Solvable potentials from below for a linear-plus-quadratic potential in three dimensions

(a) A particle in three dimensions has H = −∇² + V with V = r²/2 + r (ħ²/2m = 1). E₀ < E₁ < … are its levels with angular momentum ℓ = 1. Bound the first levels from below, each by its own solvable potential, and enclose the spacing E₁ − E₀.
(b) As in (a), with V = r² + r.

Bounds are rounded outwards (lower ones down, upper ones up). Percentages and bounds on E₁ − E₀ come from the rounded numbers as printed.

(a) Writing ψ = rYf(r), with Y a spherical harmonic, makes f a radial function in 5 dimensions, with ∇²f = f″ + 4f′/r and weight r⁴.

By the min–max principle, V ≥ V₀ + C everywhere puts each level at least C above the matching level of V₀. The best V₀ can differ for each n.

Level n = 0. The isotonic potential V₀ = 49r²/100 − 26/(25r²) has levels eₙ = (7/10)(4n + 21/5). Since
  r²(V − V₀ − 61/32) = r⁴/100 + r³ − 61r²/32 + 26/25 = (r − 5/4)²(r²/100 + 41r/40 + 41/64) + 999/25600 ≥ 0
min–max gives E₀ ≥ 147/50 + 61/32 = 3877/800.

Level n = 1. The isotonic potential V₀ = 49r²/100 − 81/(100r²) has levels eₙ = (7/10)(4n + 22/5). Since
  r²(V − V₀ − 17/10) = r⁴/100 + r³ − 17r²/10 + 81/100 = (r − 1)²(r²/100 + 51r/50 + 3/50) + (27/100)(r − 5/3)² ≥ 0
min–max gives E₁ ≥ 147/25 + 17/10 = 379/50.

Level n = 2. The isotonic potential V₀ = 49r²/100 − 81/(100r²) has levels eₙ = (7/10)(4n + 22/5). Since
  r²(V − V₀ − 5/3) = r⁴/100 + r³ − 5r²/3 + 81/100 = r(r − 1)²(r/100 + 51/50) + (289/900)(r − 27/17)² + 19r²/450 ≥ 0
min–max gives E₂ ≥ 217/25 + 5/3 = 776/75.

Upper bounds. The eigenvalues of H on any two-dimensional subspace, its Ritz values, lie above E₀ and E₁ in turn. Take φ = r^(5/2) e^(−3r) and the orthogonal χ = (r − 5/3)φ. Matrix elements are taken as (g, Hh) = ∫(g′h′ + Vgh). Averaging over the normalized φ², ⟨rⁿ⁺¹⟩/⟨rⁿ⟩ = (n + 10)/6, so ⟨1/r²⟩ = 1/2, ⟨1/r⟩ = 2/3, ⟨r⟩ = 5/3, ⟨r²⟩ = 55/18, ⟨r³⟩ = 55/9 and ⟨r⁴⟩ = 715/54. Then
  (φ, Hφ) = ⟨r²/2 + r + 9 − 15/r + 25/(4r²)⟩ = 55/36 + 5/3 + 9 − 10 + 25/8 = 383/72
  (φ, Hχ) = ⟨r³/2 + r²/6 + 22r/3 − 33 + 135/(4r) − 125/(12r²)⟩ = 55/18 + 55/108 + 110/9 − 33 + 45/2 − 125/24 = 17/216
  (χ, Hχ) = ⟨r⁴/2 − 2r³/3 + 127r²/18 − 434r/9 + 389/4 − 425/(6r) + 625/(36r²)⟩ = 715/108 − 110/27 + 6985/324 − 2170/27 + 389/4 − 425/9 + 625/72 = 1583/648
  ‖χ‖² = ⟨r² − 10r/3 + 25/9⟩ = 55/18 − 50/9 + 25/9 = 5/18
The Ritz values solve (E − 383/72)(E − 1583/180) = 289/12960, so E₀ ≤ 5081/720 − √((139/80)² + 289/12960) < 5.32 and E₁ ≤ 5081/720 + √((139/80)² + 289/12960) < 8.81.

So 4.84 ≤ E₀ ≤ 5.32 and 7.58 ≤ E₁ ≤ 8.81, which gives 2.26 ≤ E₁ − E₀ ≤ 3.97. Numerically (not certified) the levels are 5.223, 8.593 and 11.865, so the lower bounds 4.84, 7.58 and 10.34 miss by 11%, 30% and 45% of the first spacing.

(b) Level n = 0. The isotonic potential V₀ = r² − 11/(16r²) has levels eₙ = 4n + 9/2. Since
  r²(V − V₀ − 5/3) = r³ − 5r²/3 + 11/16 = (r − 9/8)²(r + 29/96) + (9/32)(r − 25/24)² ≥ 0
min–max gives E₀ ≥ 9/2 + 5/3 = 37/6.

Level n = 1. With the same comparison to V₀ = r² − 11/(16r²), min–max gives E₁ ≥ 17/2 + 5/3 = 61/6.

Level n = 2. The isotonic potential V₀ = r² − 5/(4r²) has levels eₙ = 4n + 4. Since
  r²(V − V₀ − 2) = r³ − 2r² + 5/4 = (r − 4/3)²(r + 2/3) + 7/108 ≥ 0
min–max gives E₂ ≥ 12 + 2 = 14.

Upper bounds. Take φ = r² e^(−3r) and the orthogonal χ = (r − 3/2)φ. Averaging over the normalized φ², ⟨rⁿ⁺¹⟩/⟨rⁿ⟩ = (n + 9)/6, so ⟨1/r²⟩ = 9/14, ⟨1/r⟩ = 3/4, ⟨r⟩ = 3/2, ⟨r²⟩ = 5/2, ⟨r³⟩ = 55/12 and ⟨r⁴⟩ = 55/6. Then
  (φ, Hφ) = ⟨r² + r + 9 − 12/r + 4/r²⟩ = 5/2 + 3/2 + 9 − 9 + 18/7 = 46/7
  (φ, Hχ) = ⟨r³ − r²/2 + 15r/2 − 57/2 + 24/r − 6/r²⟩ = 55/12 − 5/4 + 45/4 − 57/2 + 18 − 27/7 = 19/84
  (χ, Hχ) = ⟨r⁴ − 2r³ + 33r²/4 − 171r/4 + 297/4 − 45/r + 9/r²⟩ = 55/6 − 55/6 + 165/8 − 513/8 + 297/4 − 135/4 + 81/14 = 39/14
  ‖χ‖² = ⟨r² − 3r + 9/4⟩ = 5/2 − 9/2 + 9/4 = 1/4
The Ritz values solve (E − 46/7)(E − 78/7) = 361/1764, so E₀ ≤ 62/7 − √((16/7)² + 361/1764) = 62/7 − √9577/42 < 6.53 and E₁ ≤ 62/7 + √((16/7)² + 361/1764) = 62/7 + √9577/42 < 11.19.

So 6.16 ≤ E₀ ≤ 6.53 and 10.16 ≤ E₁ ≤ 11.19, which gives 3.63 ≤ E₁ − E₀ ≤ 5.03. Numerically (not certified) the levels are 6.451, 10.906 and 15.278, so the lower bounds 6.16, 10.16 and 14.00 miss by 6.5%, 17% and 29% of the first spacing.